The zero-point energy of springs on an infinite decorated chain of three sites per cell

Each site has a position x and a momentum p = −i∂/∂x. H is the sum of h over all shifts of the site numbers by multiples of 3. Enclose the ground-state energy per cell, e₀, for
  (a) 2h = p₁² + p₂² + p₃² + 3x₁² + 3x₂² + x₃² + (x₁ − x₃)² + 3(x₁ − x₄)² + (x₂ − x₃)² + 3(x₂ − x₅)²
  (b) 2h = p₁² + p₂² + p₃² + 4x₁² + 4x₂² + 4x₃² + 3(x₁ − x₃)² + (x₁ − x₄)² + 3(x₂ − x₃)² + (x₂ − x₅)²
  (c) 2h = p₁² + p₂² + p₃² + 4x₁² + 4x₂² + x₃² + (x₁ − x₃)² + 2(x₁ − x₄)² + (x₂ − x₃)² + 2(x₂ − x₅)²

Bounds are rounded outwards (lower ones down, upper ones up), and the rounded matrix W has its diagonal lowered where the proof needs it. Percentages come from the rounded numbers as printed.

(a) The potential is xᵀKx/2, with K = {K₁₁ = 10, K₁₃ = −1, K₁₄ = −3, K₂₂ = 10, K₂₃ = −1, K₂₅ = −3, K₃₃ = 3}, symmetric and periodic, with traces taken per cell. Dropping the springs gives e₀ ≥ 1/2 + √3 ≥ 2.2320, and a product of Gaussians gives e₀ ≤ ½Σ√Kᵢᵢ = √3/2 + √10 ≤ 4.0284. The exact answer is ½ tr √K, so let W be a rounded, symmetric √K. With A = ∇ + Wx and R = K − W², 2H = A†·A + ΣWᵢᵢ + xᵀRx. If R is diagonally dominant then R ⪰ 0, and ½ tr W is a lower bound. The energy of the state exp(−xᵀWx/2) exceeds that by ¼ tr(RW⁻¹), which is at most (tr R)/(4w) if W ⪰ w > 0.

Take W = {W₁₁ = 2.8, W₁₃ = −0.2, W₁₄ = −0.5, W₂₂ = 2.8, W₂₃ = −0.2, W₂₅ = −0.5, W₃₃ = 1.4}.
Then R = {R₁₁ = 1.62, R₁₂ = −0.04, R₁₃ = −0.16, R₁₄ = −0.2, R₁₆ = −0.1, R₁₇ = −0.25, R₂₂ = 1.62, R₂₃ = −0.16, R₂₅ = −0.2, R₂₆ = −0.1, R₂₈ = −0.25, R₃₃ = 0.96, R₃₄ = −0.1, R₃₅ = −0.1}, whose diagonal dominates by 0.32, 0.32, 0.24. So e₀ ≥ 3.5. Gershgorin's discs give w = 1, and e₀ ≤ 3.5 + 4.2/(4·1) = 4.55, which does not improve on the earlier upper bound.

Take W = {W₁₁ = 3.02, W₁₃ = −0.22, W₁₄ = −0.5, W₁₆ = −0.02, W₁₇ = −0.04, W₂₂ = 3.02, W₂₃ = −0.22, W₂₅ = −0.5, W₂₆ = −0.02, W₂₈ = −0.04, W₃₃ = 1.64, W₃₄ = −0.02, W₃₅ = −0.02}.
Then R = {R₁₁ = 0.3272, R₁₂ = −0.0492, R₁₃ = 0.0052, R₁₄ = −0.0288, R₁₅ = −0.0088, R₁₆ = −0.0176, R₁₇ = −0.0088, R₁₈ = −0.0004, R₁₉ = −0.0188, R₁,₁₀ = −0.04, R₁,₁₂ = −0.0008, R₁,₁₃ = −0.0016, R₂₂ = 0.3272, R₂₃ = 0.0052, R₂₄ = −0.0088, R₂₅ = −0.0288, R₂₆ = −0.0176, R₂₇ = −0.0004, R₂₈ = −0.0088, R₂₉ = −0.0188, R₂,₁₁ = −0.04, R₂,₁₂ = −0.0008, R₂,₁₄ = −0.0016, R₃₃ = 0.212, R₃₄ = −0.0176, R₃₅ = −0.0176, R₃₆ = −0.0176, R₃₇ = −0.0188, R₃₈ = −0.0188, R₃₉ = −0.0008, R₃,₁₀ = −0.0008, R₃,₁₁ = −0.0008}, whose diagonal dominates by 0.0216, 0.0216, 0.016. So e₀ ≥ 3.84. Gershgorin's discs give w = 1.12, and e₀ ≤ 3.84 + 0.8664/(4·1.12) ≤ 4.0334, which does not improve on the earlier upper bound.

Hence 3.84 ≤ e₀ ≤ 4.0284, a gap of 10% of the upper bound on what the springs add (4.0284 − 2.232 = 1.7964). Numerically (uncertified) e₀ ≈ 3.9274, so the upper bound has 54% of the slack.

(b) Now K = {K₁₁ = 9, K₁₃ = −3, K₁₄ = −1, K₂₂ = 9, K₂₃ = −3, K₂₅ = −1, K₃₃ = 10}. Without springs, e₀ ≥ 3, and a product of Gaussians gives e₀ ≤ ½Σ√Kᵢᵢ = 3 + √10/2 ≤ 4.5812.

Take W = {W₁₁ = 2.7, W₁₃ = −0.5, W₁₄ = −0.2, W₂₂ = 2.7, W₂₃ = −0.5, W₂₅ = −0.2, W₃₃ = 2.9}.
Then R = {R₁₁ = 1.38, R₁₂ = −0.25, R₁₃ = −0.2, R₁₄ = 0.08, R₁₆ = −0.1, R₁₇ = −0.04, R₂₂ = 1.38, R₂₃ = −0.2, R₂₅ = 0.08, R₂₆ = −0.1, R₂₈ = −0.04, R₃₃ = 1.09, R₃₄ = −0.1, R₃₅ = −0.1}, whose diagonal dominates by 0.49, 0.49, 0.29. So e₀ ≥ 4.15. Gershgorin's discs give w = 1.8, and e₀ ≤ 4.15 + 3.85/(4·1.8) = 3373/720 ≤ 4.6848, which does not improve on the earlier upper bound.

Take W = {W₁₁ = 2.8, W₁₂ = −0.05, W₁₃ = −0.5, W₁₄ = −0.15, W₂₂ = 2.8, W₂₃ = −0.5, W₂₅ = −0.15, W₃₃ = 2.95}.
Then R = {R₁₁ = 0.8625, R₁₂ = 0.03, R₁₃ = −0.15, R₁₄ = −0.16, R₁₅ = −0.015, R₁₆ = −0.075, R₁₇ = −0.0225, R₂₂ = 0.8625, R₂₃ = −0.15, R₂₄ = −0.015, R₂₅ = −0.16, R₂₆ = −0.075, R₂₈ = −0.0225, R₃₃ = 0.7975, R₃₄ = −0.075, R₃₅ = −0.075}, whose diagonal dominates by 0.1375, 0.1375, 0.1975. So e₀ ≥ 4.275. Gershgorin's discs give w = 1.95, and e₀ ≤ 4.275 + 2.5225/(4·1.95) ≤ 4.5984, which does not improve on the earlier upper bound.

Hence 4.275 ≤ e₀ ≤ 4.5812, a gap of 19% of the upper bound on what the springs add (4.5812 − 3 = 1.5812). Numerically e₀ ≈ 4.4878, so the lower bound has 69% of the slack.

(c) Now K = {K₁₁ = 9, K₁₃ = −1, K₁₄ = −2, K₂₂ = 9, K₂₃ = −1, K₂₅ = −2, K₃₃ = 3}. Without springs, e₀ ≥ 5/2 = 2.5, and a product of Gaussians gives e₀ ≤ ½Σ√Kᵢᵢ = 3 + √3/2 ≤ 3.8661.

Take W = {W₁₁ = 2.7, W₁₃ = −0.2, W₁₄ = −0.3, W₂₂ = 2.7, W₂₃ = −0.2, W₂₅ = −0.3, W₃₃ = 1.5}.
Then R = {R₁₁ = 1.49, R₁₂ = −0.04, R₁₃ = −0.16, R₁₄ = −0.38, R₁₆ = −0.06, R₁₇ = −0.09, R₂₂ = 1.49, R₂₃ = −0.16, R₂₅ = −0.38, R₂₆ = −0.06, R₂₈ = −0.09, R₃₃ = 0.67, R₃₄ = −0.06, R₃₅ = −0.06}, whose diagonal dominates by 0.23, 0.23, 0.11. So e₀ ≥ 3.45. Gershgorin's discs give w = 1.1, and e₀ ≤ 3.45 + 3.65/(4·1.1) = 1883/440 ≤ 4.2796, which does not improve on the earlier upper bound.

Take W = {W₁₁ = 2.85, W₁₃ = −0.2, W₁₄ = −0.35, W₂₂ = 2.85, W₂₃ = −0.2, W₂₅ = −0.35, W₃₃ = 1.5}.
Then R = {R₁₁ = 0.5925, R₁₂ = −0.04, R₁₃ = −0.13, R₁₄ = −0.005, R₁₆ = −0.07, R₁₇ = −0.1225, R₂₂ = 0.5925, R₂₃ = −0.13, R₂₅ = −0.005, R₂₆ = −0.07, R₂₈ = −0.1225, R₃₃ = 0.67, R₃₄ = −0.07, R₃₅ = −0.07}, whose diagonal dominates by 0.0275, 0.0275, 0.13. So e₀ ≥ 3.6. Gershgorin's discs give w = 1.1, and e₀ ≤ 3.6 + 1.855/(4·1.1) = 3539/880 ≤ 4.0216, which does not improve on the earlier upper bound.

Hence 3.6 ≤ e₀ ≤ 3.8661, a gap of 19% of the upper bound on what the springs add (3.8661 − 2.5 = 1.3661). Numerically e₀ ≈ 3.8045, so the lower bound has 77% of the slack.